What an optimal T2′ certificate looks like

Example 1: the methanethiolate ion, in 6-31G*

The methanethiolate ion (CH₃S⁻, SMILES C[S-]). Its nuclei are fixed at these points, in Å:
C 0 1.109 0
S 0 −0.696 0
H3 −0.514 1.493 −0.889
H4 −0.514 1.493 0.889
H5 1.027 1.493 0
We keep 14 electrons in 32 localized RHF/6-31G* orbitals, and freeze 12 core electrons. Filled in Hartree–Fock: 1 = σ(C–S), 2 = σ(C–H3), 3 = σ(C–H4), 4 = σ(C–H5), 5 = s(S), 6 = px(S), 7 = pz(S). Empty: 8 = σ*(C–S), 9 = σ*(C–H3), 10 = σ*(C–H4), 11 = σ*(C–H5). Outer (empty, and beyond the valence shells): 12–20 = s, px, py, pz, dxy, dyz, dz², dxz, dx²−y² on C; 21–29 = s, px, py, pz, dxy, dyz, dz², dxz, dx²−y² on S; 30 = s on H3; 31 = s on H4; 32 = s on H5.

H is the Hamiltonian in these orbitals, defined by its integrals rounded to doubles, and E₀ is its lowest singlet energy, in this finite basis and not the continuum. Energies are in millihartree, measured from the Hartree–Fock energy, rounded to −437.11230 hartree. Hartree–Fock means the solution that our iterations reach, which need not be the lowest. Bounds are proved, rounding errors included, and other numbers are only computed. The bounds are rounded outwards, and the windows between them come from the printed numbers. A solve can stop short of its optimum, usually by under 0.1 millihartree, so two solves of the same program can differ slightly.

A lower bound L comes from a semidefinite program that writes H − L as a sum of squares, plus terms that vanish at this electron number and spin. The P, Q and G conditions supply the squares O†O in which O is a sum of terms a_p a_q (P), of terms a†_p a†_q (Q), or of terms a†_p a_q and a constant (G). The T2′ condition supplies (C + u)†(C + u) + (C + v)(C + v)†, whose three-body parts cancel. Here C is a sum of cubic terms a†_p a_q a_r, and u and v are sums of single annihilators. We use the doublet part of T2′, in which C has spin ½ and is a sum of terms E_pq a_r, where E_pq = a†_p↑ a_q↑ + a†_p↓ a_q↓. The dual program minimizes the energy over one- and two-electron density matrices that give the vanishing terms a zero mean and no allowed square a negative one. No real state need have these relaxed density matrices. A square's mean is a quadratic form in its coefficients, so each condition says that this form's matrix has no negative eigenvalue. To write it, we normal-order the terms with respect to Hartree–Fock, and count distinct products of spin-orbital operators as orthonormal.

An upper bound comes from a trial state, for which we try two or more choices of orbitals and starting point, suggested by a rough solve with T2′, and keep the most promising. Apart from the bound, we compute the state's second-order perturbation correction, from a random sample of its terms if there are too many to sum. After the rough solve, each solve starts near the trial state's density matrices or from an earlier solution, so a relaxed value that hardly affects the lower bound can stay too close to the trial state's.

A selected-CI trial state of about 500,000 determinants in localized orbitals gives E₀ ≤ −278.6, and second-order perturbation theory would lower its energy by 6.2. P, Q and G give E₀ ≥ −375.1, so the window between the bounds is 96.5 wide. Adding T2′ gives E₀ ≥ −288.0, a window of 9.4.

Where the energy is. The pair energy of two occupied orbitals is the mean of the terms of H that move an electron from each into the empty orbitals.
pair (a selection) | in the trial state | relaxed, with P, Q and G | relaxed, with T2′ too
1,1: σ(C–S), σ(C–S) | −19.7 | −28.7 | −20.3
4,4: σ(C–H5), σ(C–H5) | −22.1 | −29.3 | −22.8
5,5: s(S), s(S) | −11.8 | −20.0 | −12.3
5,6: s(S), px(S) | −14.2 | −20.1 | −15.1
6,6: px(S), px(S) | −12.7 | −16.7 | −13.3
6,7: px(S), pz(S) | −18.5 | −21.0 | −19.3

Where the slack is. The certificate isn't unique, since a conserved quantity such as N̂ times an annihilator can be moved between C and u and v. We move all of those out of C, which makes its coefficients traceless. A block's weight is the sum of its squared coefficients, its rank counts its orthogonal squares that weigh over 1 millihartree, and its slack is the mean of its squares in the trial state. The slacks add up to the window, apart from rounding. A spin multiplet of squares counts once in the rank, and in full in the weight. With T2′, the ranks can depend on how many squares our solver starts with, and need not be what the optimum requires. With P, Q and G alone:
block | rank | weight | slack
singlet P | 320 | 27000 | 16.33
triplet P | 245 | 51000 | 13.52
singlet Q | 18 | 1400 | 4.75
triplet Q | 1 | 36 | 0.03
singlet G | 166 | 40000 | 45.46
triplet G | 102 | 18000 | 16.36
With T2′:
block | rank | weight | slack
singlet P | 101 | 7800 | 0.16
triplet P | 58 | 4500 | 0.02
singlet Q | 1 | 56 | 0.02
triplet Q | 0 | under 1 | 0.00
singlet G | 15 | 2700 | 1.11
triplet G | 2 | 7.6 | 0.00
T2′ | 33 | 53000 | 8.00

Dressed annihilators. The Hartree–Fock state is annihilated by a_s if s is empty and by a†_s if s is filled. So call a_s the leading term of s, in u if s is empty and in v if it is filled. Let Z be the Gram matrix of the T2′ squares' coefficients, shared equally between the two spins, and let W be its block on the leading terms. Column s of Z W⁻¹ defines a square τ_s with the coefficient 1 on the leading term of s and 0 on the other leading terms. Here W is nearly singular, so in forming the τ_s we don't count the leading term of 8. With no repulsion, W could be f − μ on the empty orbitals and μ − f on the filled ones, for the Fock matrix f and a Fermi level μ. The table compares them, for the valence orbitals and one outer orbital of each type. It then gives, in thousandths, the trial state's mean of the leading term's square alone (n_s or 1 − n_s, for one spin), its mean of τ_s, and the mean of τ_s at the relaxed density matrices of P, Q and G, where a negative value is a violation. We start the solver with each W_ss near |f_ss − μ|. We stop it once the bound has settled, so a W_ss that hardly affects the bound can still be well off its optimal value.
orbital (a selection) | f_ss | W_ss | leading term alone | τ_s | τ_s, relaxed
1 σ(C–S) | −421 | 465 | 22.7 | 0.83 | −16.9
2 σ(C–H3) | −453 | 517 | 16.1 | 0.56 | −8.8
3 σ(C–H4) | −453 | 517 | 16.1 | 0.57 | −8.8
4 σ(C–H5) | −453 | 517 | 16.1 | 0.54 | −8.8
5 s(S) | −460 | 520 | 14.8 | 0.54 | −11.3
6 px(S) | −69 | 173 | 18.5 | 0.78 | 6.6
7 pz(S) | −69 | 173 | 18.5 | 0.77 | 6.6
8 σ*(C–S) | 620 | 128 | 21.0 | – | –
9 σ*(C–H3) | 832 | 320 | 11.6 | 0.75 | −3.3
10 σ*(C–H4) | 832 | 320 | 11.6 | 0.75 | −3.4
11 σ*(C–H5) | 831 | 320 | 11.6 | 0.74 | −3.3
12 outer s(C) | 1572 | 1059 | 0.7 | 0.10 | −0.5
13 outer px(C) | 1075 | 611 | 2.3 | 0.17 | −1.1
16 outer dxy(C) | 2327 | 1757 | 1.8 | 0.10 | −1.1
21 outer s(S) | 806 | 360 | 4.9 | 0.21 | −1.4
22 outer px(S) | 829 | 390 | 7.4 | 0.21 | −0.6
25 outer dxy(S) | 1425 | 901 | 4.8 | 0.17 | −2.7
30 outer s(H3) | 1136 | 659 | 1.6 | 0.28 | −1.1

Off the diagonal:
orbitals (a selection) | f_st | W_st
1,5 (occupied) | −186 | 156
2,3 (occupied) | −102 | 90
1,4 (occupied) | −97 | 81
4,6 (occupied) | −45 | 39
9,30 (empty) | 421 | 358
20,29 (empty) | −283 | −265
14,20 (empty) | 272 | 255
15,19 (empty) | −254 | −245

Double excitations. If the state has the amplitude t on the excitation i↑ j↓ → a↑ b↓, then to first order τ_a needs the term −t E_bj a_i and τ_i the term t E_jb a_a, in order to vanish on it. First-order perturbation theory with the diagonal of f gives t = −(ai|bj)/Δ, where Δ = f_aa + f_bb − f_ii − f_jj. The trial state's counterpart is ⟨a†_a↑ a†_b↓ a_j↓ a_i↑⟩.
i,j → a,b (a selection) | (ai|bj) | Δ | first-order t | trial state | coefficient in τ_a | in τ_i
1,1 → 8,8: σ(C–S), σ(C–S) → σ*(C–S), σ*(C–S) | 126 | 2082 | −0.061 | −0.078 | – | −0.078
3,3 → 10,10: σ(C–H4), σ(C–H4) → σ*(C–H4), σ*(C–H4) | 154 | 2570 | −0.060 | −0.080 | 0.077 | −0.069
4,4 → 32,32: σ(C–H5), σ(C–H5) → outer s(H5), outer s(H5) | 77 | 3176 | −0.024 | −0.028 | 0.028 | −0.024
5,5 → 8,8: s(S), s(S) → σ*(C–S), σ*(C–S) | 52 | 2160 | −0.024 | −0.032 | – | −0.039
5,6 → 8,25: s(S), px(S) → σ*(C–S), outer dxy(S) | −48 | 2574 | 0.019 | 0.023 | – | 0.024
5,7 → 21,24: s(S), pz(S) → outer s(S), outer pz(S) | 48 | 2164 | −0.022 | −0.025 | 0.029 | −0.019
6,6 → 8,8: px(S), px(S) → σ*(C–S), σ*(C–S) | 19 | 1378 | −0.014 | −0.023 | – | −0.031
6,6 → 22,22: px(S), px(S) → outer px(S), outer px(S) | 69 | 1796 | −0.038 | −0.046 | 0.050 | −0.029
6,6 → 29,29: px(S), px(S) → outer dx²−y²(S), outer dx²−y²(S) | 66 | 3228 | −0.020 | −0.026 | 0.025 | −0.022
6,7 → 22,24: px(S), pz(S) → outer px(S), outer pz(S) | 52 | 1796 | −0.029 | −0.031 | 0.036 | −0.021
7,7 → 8,8: pz(S), pz(S) → σ*(C–S), σ*(C–S) | 19 | 1378 | −0.014 | −0.022 | – | −0.031
7,7 → 26,26: pz(S), pz(S) → outer dyz(S), outer dyz(S) | 69 | 2988 | −0.023 | −0.027 | 0.028 | −0.023
7,7 → 27,27: pz(S), pz(S) → outer dz²(S), outer dz²(S) | 89 | 3002 | −0.030 | −0.035 | 0.035 | −0.030
7,7 → 28,28: pz(S), pz(S) → outer dxz(S), outer dxz(S) | 73 | 2888 | −0.025 | −0.028 | 0.029 | −0.024

Other terms. These are the largest coefficients of E_pq a_r in some of the τ_s. Before each we give the integral (sr|pq), to which its product with a†_s contributes.

τ_1, led by σ(C–S):
p,q,r | (sr|pq) | coefficient
25,25,8: outer dxy(S), outer dxy(S), σ*(C–S) | −98 | 0.12
26,26,8: outer dyz(S), outer dyz(S), σ*(C–S) | −98 | 0.12
28,28,8: outer dxz(S), outer dxz(S), σ*(C–S) | −95 | 0.11
27,27,8: outer dz²(S), outer dz²(S), σ*(C–S) | −94 | 0.11
23,23,8: outer py(S), outer py(S), σ*(C–S) | −54 | 0.11
29,29,8: outer dx²−y²(S), outer dx²−y²(S), σ*(C–S) | −91 | 0.11
5,5,8: s(S), s(S), σ*(C–S) | −88 | 0.11
17,17,8: outer dyz(C), outer dyz(C), σ*(C–S) | 141 | −0.10

τ_7, led by pz(S):
p,q,r | (sr|pq) | coefficient
24,24,7: outer pz(S), outer pz(S), pz(S) | 375 | −0.15
27,27,7: outer dz²(S), outer dz²(S), pz(S) | 497 | −0.09
8,26,5: σ*(C–S), outer dyz(S), s(S) | −51 | 0.09
21,21,7: outer s(S), outer s(S), pz(S) | 349 | −0.09
24,27,5: outer pz(S), outer dz²(S), s(S) | −48 | 0.09
24,21,5: outer pz(S), outer s(S), s(S) | 63 | −0.09
21,24,5: outer s(S), outer pz(S), s(S) | 63 | −0.09
28,28,7: outer dxz(S), outer dxz(S), pz(S) | 486 | −0.08

How the squares rebuild H. The term a†_s↑ a†_p↓ a_q↓ a_r↑ has the coefficient (sr|pq) in H. The T2′ squares supply it through products of a cubic term with a single operator from u or v, which can carry any of the four indices, and through products of two cubic terms. Up to rounding, the parts in each row add up to the integral.
integral (a selection) | value | single s | single r | single p | single q | two cubic terms | P | Q and G
(1,8|1,8) | 126 | 33 | 14 | 33 | 14 | 13 | 3 | 16
(3,31|10,31) | −77 | −20 | −17 | 1 | −26 | 3 | −17 | −1
(4,11|4,11) | 154 | 35 | 29 | 35 | 29 | 1 | 13 | 12
(5,6|5,6) | 90 | 29 | 8 | 29 | 8 | 1 | 1 | 14
(5,6|7,28) | 68 | 14 | 2 | 6 | 39 | 3 | 0 | 5
(5,6|29,6) | 65 | 1 | 8 | 38 | 7 | 4 | 0 | 7
(5,7|21,24) | 63 | 28 | 14 | 3 | 4 | 12 | 0 | 2
(5,7|24,27) | −48 | −18 | −10 | −4 | −6 | −9 | 0 | −2
(6,7|6,7) | 24 | 5 | 5 | 5 | 5 | −2 | 1 | 6
(7,27|24,27) | −58 | −10 | −32 | −3 | −3 | −2 | −3 | −4
(11,32|11,32) | 86 | −2 | −4 | −2 | −4 | −10 | 109 | 0
(21,24|21,24) | 62 | 5 | 3 | 5 | 3 | 17 | 27 | 2

Example 2: methyllithium with its C–H3, C–H4 and C–H5 bonds stretched to 2.00 Å, in cc-pVDZ

The definitions and methods carry over from above, with every symbol now referring to this example.

Methyllithium (CH₃Li, SMILES [Li]C), with its C–H3, C–H4 and C–H5 bonds stretched from 1.09 to 2.00 Å. Its nuclei are fixed at these points, in Å:
Li 0 1.636 0
C 0 −0.28 0
H3 −0.918 −1.076 −1.589
H4 −0.918 −1.076 1.589
H5 1.835 −1.076 0
We keep 8 electrons in 41 localized RHF/cc-pVDZ orbitals, and freeze 4 core electrons. Filled in Hartree–Fock: 1 = σ(Li–C), 2 = σ(C–H3), 3 = σ(C–H4), 4 = σ(C–H5). Empty: 5 = sp(Li), 6 = px(Li), 7 = pz(Li), 8 = σ*(Li–C), 9 = σ*(C–H3), 10 = σ*(C–H4), 11 = σ*(C–H5). Outer (empty, and beyond the valence shells): 12–20 = s, px, py, pz, dxy, dyz, dz², dxz, dx²−y² on Li; 21–29 = s, px, py, pz, dxy, dyz, dz², dxz, dx²−y² on C; 30–33 = s, px, py, pz on H3; 34–37 = s, px, py, pz on H4; 38–41 = s, px, py, pz on H5.

Energies are in millihartree, measured from the Hartree–Fock energy, rounded to −46.61817 hartree.

A selected-CI trial state of about 1 million determinants in natural orbitals gives E₀ ≤ −279.8, and second-order perturbation theory would lower its energy by 1.2. P, Q and G give E₀ ≥ −326.9, so the window between the bounds is 47.1 wide. Adding T2′ gives E₀ ≥ −284.1, a window of 4.3.

Where the energy is.
pair (a selection) | in the trial state | relaxed, with P, Q and G | relaxed, with T2′ too
1,1: σ(Li–C), σ(Li–C) | −21.0 | −31.4 | −21.8
1,2: σ(Li–C), σ(C–H3) | −13.6 | −15.6 | −13.8
2,3: σ(C–H3), σ(C–H4) | −10.8 | −13.2 | −11.1
3,3: σ(C–H4), σ(C–H4) | −48.0 | −52.6 | −48.1

Where the slack is. With P, Q and G alone:
block | rank | weight | slack
singlet P | 690 | 79000 | 9.20
triplet P | 603 | 150000 | 5.66
singlet Q | 6 | 240 | 1.71
triplet Q | 0 | under 1 | 0.00
singlet G | 188 | 39000 | 20.85
triplet G | 144 | 23000 | 9.53
With T2′:
block | rank | weight | slack
singlet P | 383 | 34000 | 0.14
triplet P | 298 | 47000 | 0.07
singlet Q | 1 | 35 | 0.05
triplet Q | 0 | under 1 | 0.00
singlet G | 33 | 3300 | 0.36
triplet G | 26 | 670 | 0.01
T2′ | 50 | 65000 | 3.54

Dressed annihilators. Here W is nearly singular, so in forming the τ_s we don't count the leading term of 5.
orbital (a selection) | f_ss | W_ss | leading term alone | τ_s | τ_s, relaxed
1 σ(Li–C) | −637 | 218 | 36.2 | 1.65 | −14.6
2 σ(C–H3) | −358 | 84 | 111.1 | 2.39 | −16.7
3 σ(C–H4) | −358 | 83 | 111.1 | 2.40 | −16.7
4 σ(C–H5) | −358 | 83 | 111.0 | 2.40 | −16.6
5 sp(Li) | −6 | 21 | 1.6 | – | –
6 px(Li) | 79 | 91 | 4.9 | 0.33 | −0.9
7 pz(Li) | 79 | 91 | 4.9 | 0.33 | −0.9
8 σ*(Li–C) | 241 | 185 | 8.3 | 0.52 | 0.3
9 σ*(C–H3) | 167 | 106 | 104.9 | 1.95 | −19.1
10 σ*(C–H4) | 167 | 106 | 104.9 | 1.96 | −19.2
11 σ*(C–H5) | 167 | 106 | 104.9 | 1.95 | −19.2
12 outer s(Li) | 247 | 220 | 0.8 | 0.06 | 0.0
13 outer px(Li) | 151 | 146 | 0.5 | 0.06 | 0.0
16 outer dxy(Li) | 423 | 360 | 0.9 | 0.05 | −0.4
21 outer s(C) | 1367 | 1119 | 2.0 | 0.05 | −0.2
22 outer px(C) | 987 | 780 | 2.1 | 0.07 | −0.7
25 outer dxy(C) | 1527 | 1294 | 2.5 | 0.06 | −1.4
30 outer s(H3) | 748 | 609 | 1.6 | 0.05 | 0.0
31 outer px(H3) | 1625 | 1326 | 0.4 | 0.01 | −0.1

Off the diagonal:
orbitals (a selection) | f_st | W_st
1,4 (occupied) | −96 | 65
2,3 (occupied) | −26 | 15
14,21 (empty) | −206 | −172
12,21 (empty) | 197 | 166
8,21 (empty) | 178 | 149
22,39 (empty) | 172 | 170

Double excitations.
i,j → a,b (a selection) | (ai|bj) | Δ | first-order t | trial state | coefficient in τ_a | in τ_i
1,1 → 8,8: σ(Li–C), σ(Li–C) → σ*(Li–C), σ*(Li–C) | 39 | 1756 | −0.022 | −0.023 | 0.018 | −0.021
1,1 → 10,10: σ(Li–C), σ(Li–C) → σ*(C–H4), σ*(C–H4) | 55 | 1608 | −0.034 | −0.037 | 0.040 | −0.083
1,1 → 11,25: σ(Li–C), σ(Li–C) → σ*(C–H5), outer dxy(C) | 32 | 2968 | −0.011 | −0.014 | 0.014 | −0.018
1,1 → 25,25: σ(Li–C), σ(Li–C) → outer dxy(C), outer dxy(C) | 58 | 4328 | −0.013 | −0.015 | 0.014 | −0.015
1,3 → 10,7: σ(Li–C), σ(C–H4) → σ*(C–H4), pz(Li) | −8 | 1241 | 0.006 | 0.014 | −0.013 | 0.012
1,3 → 10,10: σ(Li–C), σ(C–H4) → σ*(C–H4), σ*(C–H4) | −4 | 1329 | 0.003 | 0.040 | −0.041 | 0.070
1,4 → 11,6: σ(Li–C), σ(C–H5) → σ*(C–H5), px(Li) | −9 | 1241 | 0.007 | 0.017 | −0.015 | 0.013
2,2 → 6,9: σ(C–H3), σ(C–H3) → px(Li), σ*(C–H3) | −5 | 962 | 0.005 | 0.017 | −0.018 | 0.007
2,2 → 8,9: σ(C–H3), σ(C–H3) → σ*(Li–C), σ*(C–H3) | −3 | 1124 | 0.003 | 0.026 | −0.044 | 0.032
2,2 → 9,7: σ(C–H3), σ(C–H3) → σ*(C–H3), pz(Li) | −9 | 962 | 0.009 | 0.030 | −0.013 | 0.029
3,2 → 9,10: σ(C–H4), σ(C–H3) → σ*(C–H3), σ*(C–H4) | 7 | 1050 | −0.007 | −0.043 | 0.023 | −0.033
3,2 → 10,9: σ(C–H4), σ(C–H3) → σ*(C–H4), σ*(C–H3) | 47 | 1050 | −0.045 | −0.043 | 0.044 | −0.049
3,3 → 6,10: σ(C–H4), σ(C–H4) → px(Li), σ*(C–H4) | −5 | 962 | 0.005 | 0.017 | −0.017 | 0.006
3,3 → 7,10: σ(C–H4), σ(C–H4) → pz(Li), σ*(C–H4) | 9 | 962 | −0.009 | −0.030 | 0.029 | −0.011
4,1 → 25,11: σ(C–H5), σ(Li–C) → outer dxy(C), σ*(C–H5) | −25 | 2689 | 0.009 | 0.015 | −0.013 | 0.017
4,2 → 9,11: σ(C–H5), σ(C–H3) → σ*(C–H3), σ*(C–H5) | 7 | 1050 | −0.007 | −0.043 | 0.023 | −0.033
4,4 → 6,11: σ(C–H5), σ(C–H5) → px(Li), σ*(C–H5) | 10 | 962 | −0.010 | −0.035 | 0.033 | −0.013
4,4 → 11,11: σ(C–H5), σ(C–H5) → σ*(C–H5), σ*(C–H5) | 157 | 1050 | −0.150 | −0.259 | 0.255 | −0.291
4,4 → 38,38: σ(C–H5), σ(C–H5) → outer s(H5), outer s(H5) | 51 | 2212 | −0.023 | −0.014 | 0.023 | −0.011

Other terms.

τ_6, led by px(Li):
p,q,r | (sr|pq) | coefficient
39,11,38: outer px(H5), σ*(C–H5), outer s(H5) | −2 | −0.10
14,14,6: outer py(Li), outer py(Li), px(Li) | 157 | 0.09
39,39,1: outer px(H5), outer px(H5), σ(Li–C) | 2 | 0.08
11,4,6: σ*(C–H5), σ(C–H5), px(Li) | 17 | −0.07
5,5,6: sp(Li), sp(Li), px(Li) | 206 | 0.06
20,20,6: outer dx²−y²(Li), outer dx²−y²(Li), px(Li) | 223 | 0.06
25,25,6: outer dxy(C), outer dxy(C), px(Li) | 200 | −0.06
41,41,1: outer pz(H5), outer pz(H5), σ(Li–C) | 3 | 0.06

τ_8, led by σ*(Li–C):
p,q,r | (sr|pq) | coefficient
39,11,38: outer px(H5), σ*(C–H5), outer s(H5) | −4 | −0.10
37,10,34: outer pz(H4), σ*(C–H4), outer s(H4) | −4 | −0.10
33,9,30: outer pz(H3), σ*(C–H3), outer s(H3) | 4 | 0.09
14,14,8: outer py(Li), outer py(Li), σ*(Li–C) | 159 | 0.09
32,9,32: outer py(H3), σ*(C–H3), outer py(H3) | 5 | 0.08
39,39,4: outer px(H5), outer px(H5), σ(C–H5) | −10 | 0.08
32,2,32: outer py(H3), σ(C–H3), outer py(H3) | −4 | −0.08
33,33,2: outer pz(H3), outer pz(H3), σ(C–H3) | −9 | 0.08

τ_23, led by outer py(C):
p,q,r | (sr|pq) | coefficient
39,11,39: outer px(H5), σ*(C–H5), outer px(H5) | −5 | −0.03
11,4,11: σ*(C–H5), σ(C–H5), σ*(C–H5) | 43 | 0.03
10,3,10: σ*(C–H4), σ(C–H4), σ*(C–H4) | 43 | 0.03
9,2,9: σ*(C–H3), σ(C–H3), σ*(C–H3) | 43 | 0.03
39,4,39: outer px(H5), σ(C–H5), outer px(H5) | 4 | 0.03
22,11,23: outer px(C), σ*(C–H5), outer py(C) | −64 | 0.02
39,39,11: outer px(H5), outer px(H5), σ*(C–H5) | −20 | −0.02
9,2,23: σ*(C–H3), σ(C–H3), outer py(C) | 89 | −0.02

How the squares rebuild H.
integral (a selection) | value | single s | single r | single p | single q | two cubic terms | P | Q and G
(1,2|21,24) | −24 | −14 | −2 | 0 | −1 | −3 | −2 | −2
(1,3|1,10) | 37 | 14 | −1 | 15 | 3 | 4 | 1 | 2
(4,11|4,11) | 157 | 22 | 24 | 22 | 24 | 45 | 14 | 5
(4,11|22,11) | −66 | 4 | −1 | −15 | 4 | −51 | −1 | −6
(4,11|38,11) | −72 | −10 | −6 | −16 | −4 | −17 | −18 | 0
(4,41|4,41) | 71 | 1 | 26 | 1 | 26 | 1 | 15 | 2
(11,38|11,38) | 68 | 0 | 19 | 0 | 19 | 3 | 27 | 0
(11,39|11,39) | 63 | 0 | 21 | 0 | 21 | −5 | 25 | −1

Example 3: dihydroxycarbene with its O1–C–O3–H5 dihedral at 120°, in 6-31G*

The definitions and methods carry over from above, with every symbol now referring to this example.

Dihydroxycarbene (CH₂O₂, SMILES O[C]O, with its heavy atoms numbered from the left), turned about its C–O3 bond so that the dihedral O1–C–O3–H5 is 120° (from 0°). Its nuclei are fixed at these points, in Å:
O1 0.486 −0.115 −1.022
C −0.338 −0.413 −0.077
O3 −0.244 0.253 1.022
H4 1.137 0.609 −0.833
H5 −1.045 0.767 1.301
We keep 18 electrons in 43 localized RHF/6-31G* orbitals, and freeze 6 core electrons. Filled in Hartree–Fock: 1 = sp(O1), 2 = p(O1), 3 = σ(O1–C), 4 = σ(O1–H4), 5 = sp(C), 6 = σ(C–O3), 7 = sp(O3), 8 = p(O3), 9 = σ(O3–H5). Empty: 10 = σ*(O1–C), 11 = σ*(O1–H4), 12 = p(C), 13 = σ*(C–O3), 14 = σ*(O3–H5). Outer (empty, and beyond the valence shells): 15–23 = s, px, py, pz, dxy, dyz, dz², dxz, dx²−y² on O1; 24–32 = s, px, py, pz, dxy, dyz, dz², dxz, dx²−y² on C; 33–41 = s, px, py, pz, dxy, dyz, dz², dxz, dx²−y² on O3; 42 = s on H4; 43 = s on H5.

Energies are in millihartree, measured from the Hartree–Fock energy, rounded to −188.65574 hartree.

A selected-CI trial state of about 1 million determinants in localized orbitals gives E₀ ≤ −468.7, and second-order perturbation theory would lower its energy by 21.2. P, Q and G give E₀ ≥ −647.9, so the window between the bounds is 179.2 wide. Adding T2′ gives E₀ ≥ −499.9, a window of 31.2.

Where the energy is.
pair (a selection) | in the trial state | relaxed, with P, Q and G | relaxed, with T2′ too
1,2: sp(O1), p(O1) | −23.1 | −29.9 | −25.6
2,3: p(O1), σ(O1–C) | −24.9 | −33.6 | −27.2
2,4: p(O1), σ(O1–H4) | −20.7 | −27.3 | −22.7
3,3: σ(O1–C), σ(O1–C) | −17.5 | −28.7 | −18.7
4,4: σ(O1–H4), σ(O1–H4) | −22.9 | −32.7 | −23.9
5,5: sp(C), sp(C) | −28.4 | −36.9 | −30.4
6,6: σ(C–O3), σ(C–O3) | −17.9 | −29.2 | −19.1
6,8: σ(C–O3), p(O3) | −20.1 | −27.9 | −22.3
7,7: sp(O3), sp(O3) | −17.2 | −27.6 | −18.6
9,9: σ(O3–H5), σ(O3–H5) | −22.1 | −31.8 | −23.3

Where the slack is. With P, Q and G alone:
block | rank | weight | slack
singlet P | 590 | 56000 | 27.25
triplet P | 468 | 110000 | 19.26
singlet Q | 25 | 2800 | 9.05
triplet Q | 5 | 210 | 1.00
singlet G | 311 | 82000 | 92.83
triplet G | 187 | 39000 | 29.68
With T2′:
block | rank | weight | slack
singlet P | 151 | 12000 | 0.39
triplet P | 121 | 8900 | 0.03
singlet Q | 2 | 170 | 0.06
triplet Q | 0 | under 1 | 0.00
singlet G | 24 | 6000 | 4.12
triplet G | 11 | 140 | 0.00
T2′ | 47 | 110000 | 26.45

Dressed annihilators. Here W is nearly singular, so in forming the τ_s we don't count the leading term of 12.
orbital (a selection) | f_ss | W_ss | leading term alone | τ_s | τ_s, relaxed
1 sp(O1) | −762 | 441 | 12.3 | 1.14 | −6.9
2 p(O1) | −580 | 299 | 21.2 | 1.77 | −13.6
3 σ(O1–C) | −1135 | 783 | 13.4 | 1.02 | −9.4
4 σ(O1–H4) | −962 | 669 | 15.1 | 0.87 | −8.0
5 sp(C) | −443 | 183 | 27.3 | 2.93 | 16.2
6 σ(C–O3) | −1133 | 781 | 13.0 | 1.06 | −9.4
7 sp(O3) | −776 | 463 | 13.0 | 1.24 | −8.2
8 p(O3) | −567 | 268 | 15.0 | 1.73 | −1.5
9 σ(O3–H5) | −970 | 684 | 14.7 | 0.90 | −10.3
10 σ*(O1–C) | 730 | 469 | 13.5 | 1.10 | −8.1
11 σ*(O1–H4) | 506 | 306 | 13.9 | 1.55 | −4.0
12 p(C) | 239 | 41 | 30.7 | – | –
13 σ*(C–O3) | 730 | 470 | 12.7 | 1.07 | −7.9
14 σ*(O3–H5) | 481 | 281 | 11.4 | 1.02 | −1.5
15 outer s(O1) | 1991 | 1711 | 2.1 | 0.18 | −0.4
16 outer px(O1) | 1415 | 1170 | 3.0 | 0.26 | −0.5
19 outer dxy(O1) | 2387 | 2095 | 1.9 | 0.17 | −0.9
24 outer s(C) | 932 | 731 | 2.8 | 0.30 | −0.4
25 outer px(C) | 793 | 614 | 1.9 | 0.29 | −0.4
28 outer dxy(C) | 2251 | 1943 | 1.2 | 0.16 | −1.0
42 outer s(H4) | 1048 | 858 | 0.9 | 0.32 | 0.1

Off the diagonal:
orbitals (a selection) | f_st | W_st
3,4 (occupied) | −233 | 200
6,7 (occupied) | −225 | 197
6,9 (occupied) | −218 | 188
1,3 (occupied) | −213 | 185
19,42 (empty) | 433 | 404
11,42 (empty) | 379 | 302
14,43 (empty) | 378 | 308
33,38 (empty) | 366 | 344

Double excitations.
i,j → a,b (a selection) | (ai|bj) | Δ | first-order t | trial state | coefficient in τ_a | in τ_i
1,1 → 11,11: sp(O1), sp(O1) → σ*(O1–H4), σ*(O1–H4) | 37 | 2536 | −0.015 | −0.017 | 0.020 | −0.022
1,1 → 18,18: sp(O1), sp(O1) → outer pz(O1), outer pz(O1) | 90 | 4120 | −0.022 | −0.027 | 0.029 | −0.020
1,1 → 21,21: sp(O1), sp(O1) → outer dz²(O1), outer dz²(O1) | 93 | 6170 | −0.015 | −0.017 | 0.018 | −0.016
2,2 → 12,12: p(O1), p(O1) → p(C), p(C) | 77 | 1638 | −0.047 | −0.055 | – | −0.065
3,2 → 10,12: σ(O1–C), p(O1) → σ*(O1–C), p(C) | −87 | 2684 | 0.032 | 0.035 | −0.035 | 0.035
3,3 → 10,10: σ(O1–C), σ(O1–C) → σ*(O1–C), σ*(O1–C) | 167 | 3730 | −0.045 | −0.051 | 0.051 | −0.051
4,1 → 11,18: σ(O1–H4), sp(O1) → σ*(O1–H4), outer pz(O1) | 65 | 3528 | −0.018 | −0.018 | 0.019 | −0.018
4,2 → 11,12: σ(O1–H4), p(O1) → σ*(O1–H4), p(C) | −49 | 2287 | 0.021 | 0.019 | −0.015 | 0.019
4,2 → 11,17: σ(O1–H4), p(O1) → σ*(O1–H4), outer py(O1) | 60 | 3439 | −0.017 | −0.016 | 0.017 | −0.016
4,4 → 11,11: σ(O1–H4), σ(O1–H4) → σ*(O1–H4), σ*(O1–H4) | 180 | 2936 | −0.061 | −0.076 | 0.067 | −0.071
5,5 → 12,12: sp(C), sp(C) → p(C), p(C) | 73 | 1364 | −0.054 | −0.103 | – | −0.139
5,5 → 12,32: sp(C), sp(C) → p(C), outer dx²−y²(C) | −58 | 3352 | 0.017 | 0.025 | – | 0.017
5,5 → 13,13: sp(C), sp(C) → σ*(C–O3), σ*(C–O3) | 41 | 2346 | −0.017 | −0.025 | 0.031 | −0.029
5,5 → 24,24: sp(C), sp(C) → outer s(C), outer s(C) | 59 | 2750 | −0.021 | −0.024 | 0.027 | −0.016
6,6 → 13,13: σ(C–O3), σ(C–O3) → σ*(C–O3), σ*(C–O3) | 169 | 3726 | −0.045 | −0.053 | 0.052 | −0.053
6,8 → 13,35: σ(C–O3), p(O3) → σ*(C–O3), outer py(O3) | 66 | 3770 | −0.018 | −0.017 | 0.017 | −0.016
6,9 → 13,14: σ(C–O3), σ(O3–H5) → σ*(C–O3), σ*(O3–H5) | −64 | 3314 | 0.019 | 0.016 | −0.017 | 0.016
7,7 → 12,12: sp(O3), sp(O3) → p(C), p(C) | 33 | 2030 | −0.016 | −0.018 | – | −0.024
7,7 → 34,34: sp(O3), sp(O3) → outer px(O3), outer px(O3) | 70 | 4306 | −0.016 | −0.019 | 0.021 | −0.015
8,8 → 35,35: p(O3), p(O3) → outer py(O3), outer py(O3) | 91 | 3814 | −0.024 | −0.026 | 0.029 | −0.016
9,8 → 14,35: σ(O3–H5), p(O3) → σ*(O3–H5), outer py(O3) | −72 | 3358 | 0.021 | 0.020 | −0.024 | 0.018
9,9 → 14,14: σ(O3–H5), σ(O3–H5) → σ*(O3–H5), σ*(O3–H5) | 174 | 2902 | −0.060 | −0.074 | 0.071 | −0.064

Other terms.

τ_4, led by σ(O1–H4):
p,q,r | (sr|pq) | coefficient
42,42,4: outer s(H4), outer s(H4), σ(O1–H4) | 517 | −0.13
42,42,11: outer s(H4), outer s(H4), σ*(O1–H4) | −95 | 0.13
11,11,4: σ*(O1–H4), σ*(O1–H4), σ(O1–H4) | 699 | −0.11
42,11,42: outer s(H4), σ*(O1–H4), outer s(H4) | −71 | 0.11
4,4,4: σ(O1–H4), σ(O1–H4), σ(O1–H4) | 832 | −0.08
11,42,4: σ*(O1–H4), outer s(H4), σ(O1–H4) | 161 | −0.07
4,11,11: σ(O1–H4), σ*(O1–H4), σ*(O1–H4) | 180 | −0.07
42,11,11: outer s(H4), σ*(O1–H4), σ*(O1–H4) | −29 | 0.06

τ_8, led by p(O3):
p,q,r | (sr|pq) | coefficient
35,35,8: outer py(O3), outer py(O3), p(O3) | 575 | −0.13
8,8,8: p(O3), p(O3), p(O3) | 747 | −0.12
41,41,8: outer dx²−y²(O3), outer dx²−y²(O3), p(O3) | 652 | −0.12
37,37,8: outer dxy(O3), outer dxy(O3), p(O3) | 654 | −0.12
38,38,8: outer dyz(O3), outer dyz(O3), p(O3) | 661 | −0.11
34,34,8: outer px(O3), outer px(O3), p(O3) | 557 | −0.11
33,33,8: outer s(O3), outer s(O3), p(O3) | 546 | −0.10
36,36,8: outer pz(O3), outer pz(O3), p(O3) | 533 | −0.10

How the squares rebuild H.
integral (a selection) | value | single s | single r | single p | single q | two cubic terms | P | Q and G
(2,3|2,3) | 75 | 9 | 21 | 9 | 21 | 3 | 1 | 11
(2,3|2,19) | −51 | −3 | −3 | −3 | −33 | −2 | 0 | −7
(4,11|4,11) | 180 | 44 | 27 | 44 | 27 | 4 | 9 | 24
(4,42|11,42) | −71 | −17 | −17 | 0 | −23 | 2 | −16 | 0
(7,8|7,8) | 77 | 22 | 7 | 22 | 7 | −1 | 1 | 19
(9,14|9,14) | 174 | 42 | 26 | 42 | 26 | 2 | 11 | 24
(9,43|14,43) | −69 | −17 | −14 | 0 | −24 | 1 | −16 | 0
(11,42|11,42) | 106 | −2 | 16 | −2 | 16 | −4 | 78 | 2
(14,43|14,43) | 111 | −1 | 15 | −1 | 15 | −5 | 86 | 2